The ground-state spin of Mn₈ as a singly bridged double cubane

All 8 sites are Mn³⁺ (s = 2). H = Σ J Sᵢ·Sⱼ over 13 bonds (model values, cm⁻¹):
J = 20 on 4–5
J = 12 on 1–2, 1–3, 1–4, 2–3, 2–4, 3–4, 5–6, 5–7, 5–8, 6–7, 6–8, 7–8
Without diagonalizing, which total spin from 0 to 16 has the least energy E(S)? M is the total Sᶻ.

Bounds are rounded outwards (lower ones down, upper ones up). Differences and the percentage come from the printed bounds.

Lieb–Mattis fails on the loop 1–2–3–1, with its 3 antiferromagnetic bonds. A best collinear state turns 2, 3, 5, 6 down and frustrates 1–4, 2–3, 5–6, 7–8, for an energy −656 + 2×192 = −272 and |M| = 0.

S(A) sums the spins on the sites A, and a ⊗ b → c gives the sizes of two spins and of their sum. In a coupled state Sᵢ acts as gᵢS(A) (projection theorem), with g = 1 at first. Joining A to B adds the energy K times the product S(A)·S(B), where K = Σ J gᵢgⱼ over the bonds between them:
  Align S(1,5) to 4: g = 1/2.
  Align S(4,6) to 4: g = 1/2.
  S₂ with S₃, 2 ⊗ 2 → 0: product (0 − 6 − 6)/2 = −6, K = 12, energy −72.
  S₇ with S₈, 2 ⊗ 2 → 0: product (0 − 6 − 6)/2 = −6, K = 12, energy −72.
  S(1,5) with S(4,6), 4 ⊗ 4 → 0: product (0 − 20 − 20)/2 = −20, K = 2×12×(1/2)×(1/2) + 20×(1/2)×(1/2) = 11, energy −220.
So min E ≤ −2×72 − 220 = −364, with S = 0. A matrix-product state certifies E(0) ≤ −364.23. Any sector with a lower bound above that is out.

Split H − 24M into solvable pieces, whose minima add up to a lower bound. M′ is a piece's own M:
  20 S₄·S₅ is least at 2 ⊗ 2 → 0: 20×(−6) = −120
  6 S(1,2,3,4)² − 24M′ is least at spin 1: 6×2 − 24×1 = −12; likewise S(5,6,7,8)²
The pieces' fields total 24 on every site. Subtract the squares' s(s+1) terms, 288. The sum is −120 − 2×12 − 288 = −432, so at M = S, E(S) ≥ −432 + 24S. That reaches −364.23 at S ≈ 2.82, and excludes S ≥ 3.

A moment bound minimizes ⟨H⟩ requiring only ⟨O†O⟩ ≥ 0 for spin polynomials O of a given degree (at degree 3, scalars and vectors on connected sites), and that S² acts as S(S+1) in the moments used. Optimality adds two facts about a sector's lowest state: ⟨[H, Sᵢ·Sⱼ×Sₖ]⟩ = 0, and ⟨[O, [H, O]]⟩ ≥ 0 for O = Σ c Sᵢ·Sⱼ. Certified bounds on E(S) (costs are for S = 0), with a dash where one wasn't run:
S | multiplets | degree 1 (5 moments, <0.1 s) ≥ | degree 2 (37, <0.1 s) ≥ | + optimality (37, <0.1 s) ≥ | + degree 3 (111, 0.3 s) ≥ | trial ≤
0 | 1085 | −408.01 | −366.71 | −366.70 | −366.68 | −364.23
1 | 3080 | −402.01 | −360.73 | −360.69 | −360.34 | −360.08
2 | 4600 | −390.01 | −348.76 | – | – | –
The spins not listed are already excluded.

Degree 1 removes none; degree 2 removes S = 1 and 2. E(0) is enclosed to 2.45 cm⁻¹ (0.67% of 364.23). So the ground state has S = 0, as the collinear state suggests. The lowest level of another spin lies between −360.34 + 364.23 = 3.89 and −360.08 + 366.68 = 6.6 cm⁻¹ higher.

Uncertified, symmetrized ⟨Sᵢ·Sⱼ⟩ at S = 0 in the last relaxation (trial state in brackets), for one bond of each symmetry class: −2.34 (−2.00) on 1–2, −1.36 (−1.70) on 1–4, −5.02 (−4.88) on 4–5.